Barta's bound for the XY model on a 10-site fragment of the face-centred cubic lattice

For 10 spins 1/2, H = Σ (−SᵢˣSⱼˣ − SᵢʸSⱼʸ) over 21 bonds: 1–4, 1–6, 1–8, 2–4, 2–5, 2–6, 2–7, 2–9, 3–5, 3–7, 3–10, 4–6, 4–8, 4–9, 5–7, 5–9, 5–10, 6–8, 6–9, 7–9, 7–10. Bound the lowest energy E with total Sᶻ = 0, and the step from E to the lowest energy with Sᶻ = 1.

Bounds are rounded outwards (lower ones down, upper ones up) unless marked “about”. Errors and the step's range come from the printed bounds.

Every exchange element is −1/2, though the graph has odd loops, so E ≥ min Hψ/ψ for any ψ > 0 on the 252 configurations with 5 spins down. If a counts antiparallel bonds, ψ = 1 has Hψ/ψ = −0.5a. As a is at most 15 and averages 21×2×5×5/(10×9) = 35/3, −7.5 ≤ E ≤ −5.833.

Take ψ = tᵃ with t = 1.06. Exchanging an antiparallel bond's spins adds −½t^(the change in a) to the diagonal energy. The worst configuration at each a:
a | configurations | down spins of the worst | Hψ/ψ
15 | 8 | {1,4,5,6,7} | −½(1 + 10t⁻² + 4t⁻⁴) ≥ −6.535
13 | 112 | {1…5} | −½(13) ≥ −6.500
11 | 104 | {1,3,5,7,8} | −½(8t² + 1 + 2t⁻²) ≥ −5.885
9 | 16 | {2,4,5,6,9} | −½(2t⁴ + 6t² + 1) ≥ −5.134
7 | 8 | {1,3,4,6,8} | −½(4t⁴ + 2t² + 1) ≥ −4.149
5 | 4 | {1,2,4,6,8} | −½(4t⁴ + 1) ≥ −3.025
So E ≥ −6.535.

For comparison, a star of d bonds with Sᶻ = m has its lowest level at −Δ/4 − ½√((d+1)²/4 + (Δ² − 1)m²) if |m| ≤ (d − 1)/2, where Δ = 0 is the zz coupling. Its polarized states, at Δd/4, lie higher. H is half the sum of the stars of 3 and 5 bonds around every site, with the minima −4/4 and −6/4, so E ≥ ½(−4×1 − 6×1.5) = −6.5.

The eigenvector certifies −6.12170 ≤ E ≤ −6.12169. Barta's and Rayleigh's bounds, each optimized, with parameters counted after symmetry and errors relative to that upper end:
  tᵃ (1 parameter): −6.501 (6.2%) and −6.054 (1.1%)
  a factor per bond (5 parameters): −6.192 (1.1%) and −6.12100 (0.011%)
  + pairs at distance 2 (6 parameters): −6.159 (0.61%) and −6.12151 (0.0029%)
  + all pairs (6 parameters): −6.159 (0.61%) and −6.12151 (0.0029%)
Rayleigh's best t is about 1.167, and at its unrounded value Barta's bound is about −6.7.

With 4 spins down, such functions give [−5.901, −5.8766]. So by them alone the step lies between −5.901 + 6.12151 = 0.22051 and −5.8766 + 6.159 = 0.2824. That sector's eigenvector certifies [−5.87676, −5.87675], and the two eigenvectors narrow the difference to [0.24493, 0.24495].